Error bounds on the N3–C4 midpoint density in trans-azomethane

trans-Azomethane, C₂H₆N₂, has the SMILES C/N=N/C, whose order numbers its heavy atoms. The conformer taken has these (x, y, z) in Å and their images under x → −x and (y, z) → (−y, −z): C1 (0, 0.10, −1.80), N2 (0, −0.45, −0.43), H on C1 (−0.89, 0.73, −1.96), H on C1 (0, −0.73, −2.51). Ĥ is the Coulomb Hamiltonian of 24 electrons (8 more are frozen) in 14 orbitals: 3ag² 3bu² 4ag² 4bu² 5bu² 5ag² 1au² 1bg² 6ag² 6bu² 2au² 7ag² of Hartree–Fock (RHF) in cc-pVDZ, and the lowest 2 of the 10 virtual combinations closest to the STO-3G space. Its rounded integrals define a finite-basis problem, not the continuum one. Energies are in mEh, with totals counted from E(RHF) = −188.077 Eh. The Fock levels are 3ag −1351, 3bu −1052, 4ag −928 (35% on H), 4bu −774, 5bu −641, 5ag −639, 1au −616 (28% on H), 1bg −569 (45% on H), 6ag −537 (38% on H), 6bu −518 (35% on H), 2au −436, 7ag −372, 2bg 209 and 7bu 536. Percentages are uncertified weights of orbitals on atoms (all H together) and, below, of vectors in excitations i → a of the RHF determinant (only the largest are listed).

ψ is the lowest of 857 ¹Ag states (in C₂h), and A is the N3–C4 midpoint density, the density of all electrons halfway between those nuclei, averaged over its C₂h images (in a₀⁻³). Operators are projected on these states. Enclose ⟨A⟩ in ψ from the means E, a and standard deviations σ, Δ of Ĥ, A in trial states φ: the normalized Møller–Plesset wavefunctions through a given order. A sharp floor under the second level may be used. Bounds are rounded outwards. Widths are taken from the printed bounds; other table entries, intermediate steps and diagnostics use unrounded values.

As an exception, ratios quoted in the text come from the printed numbers. Bounds on sin θ are rounded up, and the worst-case cos θ down.

The one-electron matrix of A has the rounded eigenvalues 0 (×12), 0.068, 0.078, and the frozen electrons add 5×10⁻⁵. Filling the unrounded ones from either end with 12 pairs gives A₋ = 0 ≤ A ≤ A₊ = 0.293. Shell by shell, RHF gives 0.00005 (frozen electrons) + 2×0.01446 (3ag) + 2×0.03781 (3bu) + 2×0.00884 (4ag) + 2×0.01170 (4bu) + 2×0.01269 (5bu) + 2×0.01912 (5ag) + 2×0.01382 (6ag) + 2×0.00380 (6bu) + 2×0.02175 (7ag) ≈ 0.2880. The determinant's Δ² = 2×0.00874² (3bu → 7bu) + 2×0.00506² (5bu → 7bu) + 2×0.00486² (4bu → 7bu) + 2×0.00277² (6bu → 7bu) ≈ 0.0163², and its σ² = 243² is 21% 2au² → 2bg², 19% 1au 2au → 2bg² and 6.1% 1au² → 2bg². The second ¹Ag level (85% 7ag² → 2bg²), rounded down, is β = 308. A verified Cholesky factorization of Ĥ − β plus a rank-one term proves that only ψ lies below it (this step needs the whole matrix, and is not timed below).

Write ψ = φ cos θ + χ sin θ, with χ ⊥ φ. Any admixture of levels above β adds to the spread of φ's energy, so (Temple, Eckart) tan θ ≤ σ/(β − E), which for order 1 is 84.58/(308 + 43.0): at worst, sin θ = 0.2343 and cos θ = 0.9721. If B ⪰ 0 has mean b in φ, Cauchy–Schwarz gives ⟨B⟩ ≥ ⟨ψ|B|φ⟩²/b ≥ (b cos θ − Δ sin θ)²/b for a positive bracket (Weinhold). Here a = 0.2876 and Δ = 0.01738. For B = A the bracket is 0.2876×0.9721 − 0.01738×0.2343 = 0.2755, so ⟨A⟩ ≥ 0.2755²/0.2876 ≈ 0.263. For B = 0.293 − A the bracket is 0.0054×0.9721 − 0.01738×0.2343 = 0.0012, which adds next to nothing to A₊.

The same steps for each trial state, with the milliseconds taken to find it, give:
φ | dimension | ms | E | σ | a | Δ | sin θ ≤ | lower | upper
RHF | 1 | <0.1 | 0.0 | 243 | 0.2880 | 0.0163 | 0.619 | 0.162 | A₊
order 1 | 92 | 0.6 | −43.0 | 84.6 | 0.2876 | 0.0174 | 0.235 | 0.263 | A₊
order 2 | 857 | 0.9 | −49.5 | 35.8 | 0.2876 | 0.0177 | 0.0998 | 0.2812 | 0.2906
order 3 | 857 | 1 | −50.7 | 15.6 | 0.2876 | 0.0178 | 0.0435 | 0.2854 | 0.2891
order 4 | 857 | 2 | −51.0 | 6.60 | 0.2875 | 0.0178 | 0.0184 | 0.2867 | 0.2882
order 6 | 857 | 3 | −51.0 | 1.04 | 0.28754 | 0.0178 | 0.00291 | 0.28743 | 0.28765
order 8 | 857 | 3 | −51.0 | 0.217 | 0.287536 | 0.0178 | 0.000606 | 0.287514 | 0.287558

The RHF value, 0.2880305, is first excluded by order 6, and order 8 proves that correlation in this space lowers ⟨A⟩ by 0.000472 to 0.000517 a₀⁻³. The width at order 8 is 8.9% of 0.000495, the distance from RHF's 0.288031 to the uncertified true 0.287536.

Diagonalization (uncertified) gives E₀ = −51.02 and ⟨A⟩ = 0.2875359, and locates the slack. For some of the trial states, the table compares the bound on sin θ that an exact E₀ would allow with the true value, and then shows what the error χ is made of and how much it changes ⟨A⟩:
φ | E − E₀ | Eckart's √((E − E₀)/(β − E₀)) | true sin θ | χ | unsigned cosine of χ and (A − a)φ | linear term, sin 2θ ⟨χ, Aφ⟩ | ⟨A⟩ − a
order 1 | 8.0 | 0.15 | 0.10 | 96% doubles | 0.0095 | −3.3×10⁻⁵ | −8.9×10⁻⁵
order 2 | 1.5 | 0.065 | 0.044 | 93% doubles | 0.020 | −3.1×10⁻⁵ | −4.1×10⁻⁵
order 3 | 0.28 | 0.028 | 0.019 | 92% doubles | 0.029 | −1.9×10⁻⁵ | −2.2×10⁻⁵
order 4 | 0.047 | 0.012 | 0.0078 | 90% doubles | 0.036 | −9.9×10⁻⁶ | −1.1×10⁻⁵
order 6 | 0.0010 | 0.0018 | 0.0013 | 89% doubles | 0.045 | −2.0×10⁻⁶ | −2.1×10⁻⁶

At order 2, the bound on sin θ is 2.3 times the truth: it allows for an error only 359 above E₀, while the root-mean-square excitation is 808. For order 2, (A − a)φ is 75% singles and χ mainly doubles, and taking the two as parallel overstates the linear term 50-fold.

With order 8's sin θ ≤ 0.000606, other observables are bounded too:
observable | range | RHF | a | Δ | lower | upper
number of promoted electrons, the total occupation of the orbitals that RHF leaves empty | [0, 4] | 0 | 0.1066 | 0.451 | 0.1060 | 0.1072
electron repulsion, Σ1/r_ij over pairs of the 24 active electrons (in Eh) | [81.7, 95.3] | 84.5098 | 84.4217 | 1.08 | 84.4203 | 84.4230

Varying N2–N3 (moving its two sides rigidly), with new orbitals, order 8 gives:
N2–N3 | β − E | σ | sin θ ≤ | range | a | Δ | lower | upper
1.10 Å | 435 | 0.177 | 0.000409 | [0, 0.294] | 0.288270 | 0.0197 | 0.288254 | 0.288287
1.24 Å | 359 | 0.217 | 0.000606 | [0, 0.293] | 0.287536 | 0.0178 | 0.287514 | 0.287558
1.40 Å | 308 | 0.276 | 0.000896 | [0, 0.29] | 0.286566 | 0.0146 | 0.286539 | 0.286592
1.50 Å | 286 | 0.761 | 0.00266 | [0, 0.289] | 0.28597 | 0.0125 | 0.28590 | 0.28604

So ⟨A⟩ falls at each step from 1.10 Å to 1.50 Å.